Local energies for the three-state quantum Potts model on a square pyramid

The bonds ⟨ij⟩ are 1–2, 1–4, 1–5, 2–3, 2–5, 3–4, 3–5, 4–5. Each site has one of three colours. A bond with equal colours has energy J, and each change of one site's colour has amplitude −h. Enclose the lowest eigenvalue E₀ for
  (a) J = −1; h = 1
  (b) J = 4; h = 3 on site 5 and 1 elsewhere

Bounds are rounded outwards (lower ones down, upper ones up). Percentages come from the rounded numbers as printed.

(a) No off-diagonal element is positive, so by Perron–Frobenius some ground state is nonnegative and has every symmetry. Up to the site permutations (1 2 3 4) and (1 3), and renaming the colours, the amplitudes (with their weights) are ψ₁ on AAAAA (3), ψ₂ on AAAAB (6), ψ₃ on AAABA (24), ψ₄ on AAABB (24), ψ₅ on AAABC (24), ψ₆ on AABBA (24), ψ₇ on AABBC (12), ψ₈ on AABCA (24), ψ₉ on AABCB (48), ψ₁₀ on ABABA (12), ψ₁₁ on ABABC (6), ψ₁₂ on ABACA (12), ψ₁₃ on ABACB (24). The weight w counts the configurations that share an amplitude. H is symmetric for the squared norm Σ wψ², and ⟨H⟩ = Σ wψ(Hψ)/Σ wψ². On the amplitudes, H acts as
  (Hψ)₁ = −8ψ₁ − 2ψ₂ − 8ψ₃
  (Hψ)₂ = −ψ₁ − 5ψ₂ − 4ψ₄ − 4ψ₅
  (Hψ)₃ = −ψ₁ − 6ψ₃ − ψ₄ − ψ₅ − 2ψ₆ − 2ψ₈ − ψ₁₀ − ψ₁₂
  (Hψ)₄ = −ψ₂ − ψ₃ − 3ψ₄ − 2ψ₅ − 2ψ₆ − 2ψ₉ − ψ₁₀ − ψ₁₃
  (Hψ)₅ = −ψ₂ − ψ₃ − 2ψ₄ − 2ψ₅ − 2ψ₇ − 2ψ₉ − ψ₁₁ − ψ₁₃
  (Hψ)₆ = −2ψ₃ − 2ψ₄ − 5ψ₆ − ψ₇ − 2ψ₈ − 2ψ₉
  (Hψ)₇ = −4ψ₅ − 2ψ₆ − 2ψ₇ − 4ψ₉
  (Hψ)₈ = −2ψ₃ − 2ψ₆ − 3ψ₈ − 4ψ₉ − 2ψ₁₃
  (Hψ)₉ = −ψ₄ − ψ₅ − ψ₆ − ψ₇ − 2ψ₈ − 4ψ₉ − ψ₁₂ − ψ₁₃
  (Hψ)₁₀ = −2ψ₃ − 2ψ₄ − 3ψ₁₀ − ψ₁₁ − 2ψ₁₂ − 2ψ₁₃
  (Hψ)₁₁ = −4ψ₅ − 2ψ₁₀ − 4ψ₁₃
  (Hψ)₁₂ = −2ψ₃ − 4ψ₉ − 2ψ₁₀ − 2ψ₁₂ − 2ψ₁₃
  (Hψ)₁₃ = −ψ₄ − ψ₅ − 2ψ₈ − 2ψ₉ − ψ₁₀ − ψ₁₁ − ψ₁₂ − 2ψ₁₃
The row sums are −18, −14, −15, −13, −12, −14, −12, −13, −12, −12, −10, −12, −11, so E₀ ≥ −18 (Gershgorin).

For any positive ψ, the lowest level is a weighted average of the entry-by-entry ratios Hψ/ψ, as the overlap of ψ with that nonnegative ground state shows. So the least ratio is a lower bound (Barta), while ⟨H⟩ is an upper bound. ψ = (6, 3, 4, 3, 2, 3, 2, 3, 2, 3, 2, 3, 2) gives Hψ = (−86, −41, −53, −35, −29, −41, −26, −35, −29, −35, −22, −32, −27), with ratios of about −14.33, −13.67, −13.25, −11.67, −14.5, −13.67, −13, −11.67, −14.5, −11.67, −11, −10.67, −13.5. The least gives E₀ ≥ −29/2 = −14.5, and ⟨H⟩ = (−1548 − 738 − 5088 − 2520 − 1392 − 2952 − 624 − 2520 − 2784 − 1260 − 264 − 1152 − 1296)/(108 + 54 + 384 + 216 + 96 + 216 + 48 + 216 + 192 + 108 + 24 + 108 + 96) = −4023/311 ≤ −12.9356.

ψ = (19, 9, 10, 7, 6, 8, 6, 7, 6, 6, 5, 6, 5) gives Hψ = (−250, −116, −134, −91, −79, −106, −76, −91, −76, −79, −56, −78, −66), with ratios of about −13.16, −12.89, −13.4, −13, −13.17, −13.25, −12.67, −13, −12.67, −13.17, −11.2, −13, −13.2. The least gives E₀ ≥ −67/5 = −13.4, and ⟨H⟩ = (−14250 − 6264 − 32160 − 15288 − 11376 − 20352 − 5472 − 15288 − 21888 − 5688 − 1680 − 5616 − 7920)/(1083 + 486 + 2400 + 1176 + 864 + 1536 + 432 + 1176 + 1728 + 432 + 150 + 432 + 600) ≤ −13.0645.

Hence −13.4 ≤ E₀ ≤ −13.0645, a gap of 6.6% of the trial energy's depth below the best unsymmetrized configuration (at −8). Numerically (uncertified) E₀ ≈ −13.0771, so the lower bound has 96% of the slack.

(b) Now
  (Hψ)₁ = 32ψ₁ − 6ψ₂ − 8ψ₃
  (Hψ)₂ = −3ψ₁ + 13ψ₂ − 4ψ₄ − 4ψ₅
  (Hψ)₃ = −ψ₁ + 19ψ₃ − 3ψ₄ − 3ψ₅ − 2ψ₆ − 2ψ₈ − ψ₁₀ − ψ₁₂
  (Hψ)₄ = −ψ₂ − 3ψ₃ + 12ψ₄ − 4ψ₅ − 2ψ₆ − 2ψ₉ − ψ₁₀ − ψ₁₃
  (Hψ)₅ = −ψ₂ − 3ψ₃ − 4ψ₄ + 8ψ₅ − 2ψ₇ − 2ψ₉ − ψ₁₁ − ψ₁₃
  (Hψ)₆ = −2ψ₃ − 2ψ₄ + 13ψ₆ − 3ψ₇ − 2ψ₈ − 2ψ₉
  (Hψ)₇ = −4ψ₅ − 6ψ₆ + 8ψ₇ − 4ψ₉
  (Hψ)₈ = −2ψ₃ − 2ψ₆ + 12ψ₈ − 8ψ₉ − 2ψ₁₃
  (Hψ)₉ = −ψ₄ − ψ₅ − ψ₆ − ψ₇ − 4ψ₈ + 4ψ₉ − ψ₁₂ − ψ₁₃
  (Hψ)₁₀ = −2ψ₃ − 2ψ₄ + 5ψ₁₀ − 3ψ₁₁ − 2ψ₁₂ − 2ψ₁₃
  (Hψ)₁₁ = −4ψ₅ − 6ψ₁₀ − 4ψ₁₃
  (Hψ)₁₂ = −2ψ₃ − 4ψ₉ − 2ψ₁₀ + 8ψ₁₂ − 6ψ₁₃
  (Hψ)₁₃ = −ψ₄ − ψ₅ − 2ψ₈ − 2ψ₉ − ψ₁₀ − ψ₁₁ − 3ψ₁₂ + ψ₁₃
The row sums are 18, 2, 6, −2, −6, 2, −6, −2, −6, −6, −14, −6, −10, so E₀ ≥ −14.

ψ = (1, 1, 1, 2, 2, 1, 2, 2, 2, 3, 6, 3, 4) gives Hψ = (18, −6, −6, −1, −14, −7, −6, −4, −14, −23, −42, −16, −26), with ratios of about 18, −6, −6, −0.5, −7, −7, −3, −2, −7, −7.67, −7, −5.33, −6.5. The least gives E₀ ≥ −23/3 ≥ −7.6667, and ⟨H⟩ = (54 − 36 − 144 − 48 − 672 − 168 − 144 − 192 − 1344 − 828 − 1512 − 576 − 2496)/(3 + 6 + 24 + 96 + 96 + 24 + 48 + 96 + 192 + 108 + 216 + 108 + 384) = −2702/467 ≤ −5.7858.

ψ = (2, 3, 3, 4, 6, 3, 5, 4, 5, 10, 20, 8, 11) gives Hψ = (22, −7, −7, −25, −31, −8, −22, −26, −33, −62, −128, −48, −71), with ratios of about 11, −2.33, −2.33, −6.25, −5.17, −2.67, −4.4, −6.5, −6.6, −6.2, −6.4, −6, −6.45. The least gives E₀ ≥ −33/5 = −6.6, and ⟨H⟩ = (132 − 126 − 504 − 2400 − 4464 − 576 − 1320 − 2496 − 7920 − 7440 − 15360 − 4608 − 18744)/(12 + 54 + 216 + 384 + 864 + 216 + 300 + 384 + 1200 + 1200 + 2400 + 768 + 2904) = −477/79 ≤ −6.0379.

Hence −6.6 ≤ E₀ ≤ −6.0379, a gap of 9.3% of the trial energy's depth below the best unsymmetrized configuration (at 0). Numerically E₀ ≈ −6.1208, so the lower bound has 85% of the slack.